The order of 2 forms of C₃H₄O, by two-sided energy bounds

A. Oxyallyl, C₃H₄O, is the planar all-trans zigzag CH₂–C(O)–CH₂, numbered 1 to 3 in that order, with O4 on C2. Its chain bonds lie in the yz plane at ±30° to +y, with the even atoms towards +z, and all its angles are 120°. Its bonds, and their symmetric copies, are C1–C2 = 1.44, C2–O4 = 1.26 and C–H = 1.09 Å. Its state is the lowest ³B₂ in C₂v, from π₁² π₂¹ π₃¹.
B. Acrolein, C₃H₄O, is the planar all-trans zigzag CH₂–CH–CH–O, numbered 1 to 4 in that order. Its chain bonds lie in the yz plane at ±30° to +y, with the even atoms towards +z, and all its angles are 120°. It has C1–C2 = 1.34, C2–C3 = 1.48, C3–O4 = 1.22 and C–H = 1.09 Å. Its state is the lowest ¹A′ in Cs, from π₁² π₂².

At each geometry Ĥ is the Coulomb Hamiltonian of 4 π electrons (26 more are frozen) in 4 orbitals: the highest occupied π orbitals of restricted Hartree–Fock in cc-pVDZ, and the virtual combinations that complete the STO-3G π space by largest overlap. Its rounded integrals define a finite-basis problem, not the continuum one. Bound the energy differences, in mEh, from k Lanczos steps on each Hartree–Fock (HF) determinant. Bounds are rounded outwards. Widths are taken from the printed bounds; other table entries, intermediate steps and diagnostics use unrounded values.

As exceptions, Ritz differences, bounds on differences and percentages based on them come from bounds that are already rounded. The percentage after “at least” is rounded down.

Count each spectrum from its own HF energy (−190.715 Eh for A), so that the first Lanczos element is a₁ = 0. Later diagonal elements are a_k, and off-diagonal ones b_k. β is the second level rounded down, proved by an untimed Cholesky factorization of the whole matrix with its lowest state lifted. Percentages are the largest uncertified weights of excitations.
form | HF energy | states | second level | β | largest part of b₁² | b₁ | a₂ | b₂
A | 0 | 9 | 66% π₁ → π₂ | 149 | 47% π₁² → π₄² | 155.70 | 771.34 | 248.73
B | −60.34168 | 20 | 21% π₁ → π₃ | 319 | 20% π₁² → π₃² | 207.82 | 814.52 | 289.87

The lowest Ritz value U is an upper bound, and Temple's U − σ²/(β − U) a lower one. Lehmann's, the best from the same moments, is the lowest level after adding the diagonal element that makes β an eigenvalue. Take k = 2. For B, U = 814.52/2 − √(814.52²/4 + 207.82²) ≈ −49.96, with the residual σ = 289.87×49.96/√(207.82² + 49.96²) = 67.75, so Temple gives −49.96 − 67.75²/368.96 ≈ −62.5. Lehmann's extra element is 319 + 289.87²/(814.52 − 319 + 207.82²/319) = 452.2, which gives −60.8. For A, U = 771.34/2 − √(771.34²/4 + 155.70²) ≈ −30.24, with the residual σ = 248.73×30.24/√(155.70² + 30.24²) = 47.42, so Temple gives −30.24 − 47.42²/179.24 ≈ −42.8. Lehmann's extra element is 149 + 248.73²/(771.34 − 149 + 155.70²/149) = 227.8, which gives −41.6.

To enclose the difference between A and B (uncertified, 79.50), start from that of the HF energies, add a bound on the first one's correlation energy, and subtract the opposite bound on the second's. The correlation energies shown use Lehmann's bound:
k | ms | correlation, B | correlation, A | Ritz difference (no bound) | Temple | Lehmann | width/difference
1 | 0.1 | [−135.4, 0] | [−162.7, 0] | 60.3 | [−102.4, 195.8] | [−102.4, 195.8] | 3.8
2 | 0.2 | [−60.8, −49.9] | [−41.6, −30.2] | 80.0 | [67.4, 92.7] | [68.6, 91.0] | 0.28
3 | 0.2 | [−55.3, −53.7] | [−36.1, −33.4] | 80.64 | [76.6, 82.7] | [77.9, 82.3] | 0.055
4 | 0.3 | [−54.74, −54.51] | [−35.55, −34.92] | 79.93 | [78.61, 80.27] | [79.30, 80.17] | 0.011
6 | 0.4 | [−54.665, −54.657] | [−35.504, −35.497] | 79.50 | [79.476, 79.517] | [79.494, 79.510] | 0.00020

Against the uncertified −54.662 and −35.503, the printed upper bounds at k = 4 are off by 0.152 and 0.583, which cancel to 0.431 in their difference. In the enclosure they add, along with Lehmann's 0.078 and 0.047, to 0.86 before its own rounding. The first row to prove that A lies above B is k = 2. Correlation within this space raises the difference by at least 31%.

form | largest weights (uncertified) | correlation, k = 6 | above B | kJ/mol | CCSD(T), kJ/mol
A | 93% ROHF and 3.6% π₁ → π₄ | [−35.504, −35.497] | [79.494, 79.510] | [208.71, 208.76] | 211.5
B | 93% RHF and 1.7% π₂² → π₃² | [−54.665, −54.657] | 0 | 0 | 0

The last column, uncertified, correlates the valence electrons in all of cc-pVDZ. It puts A 1.3% above the middle of its interval.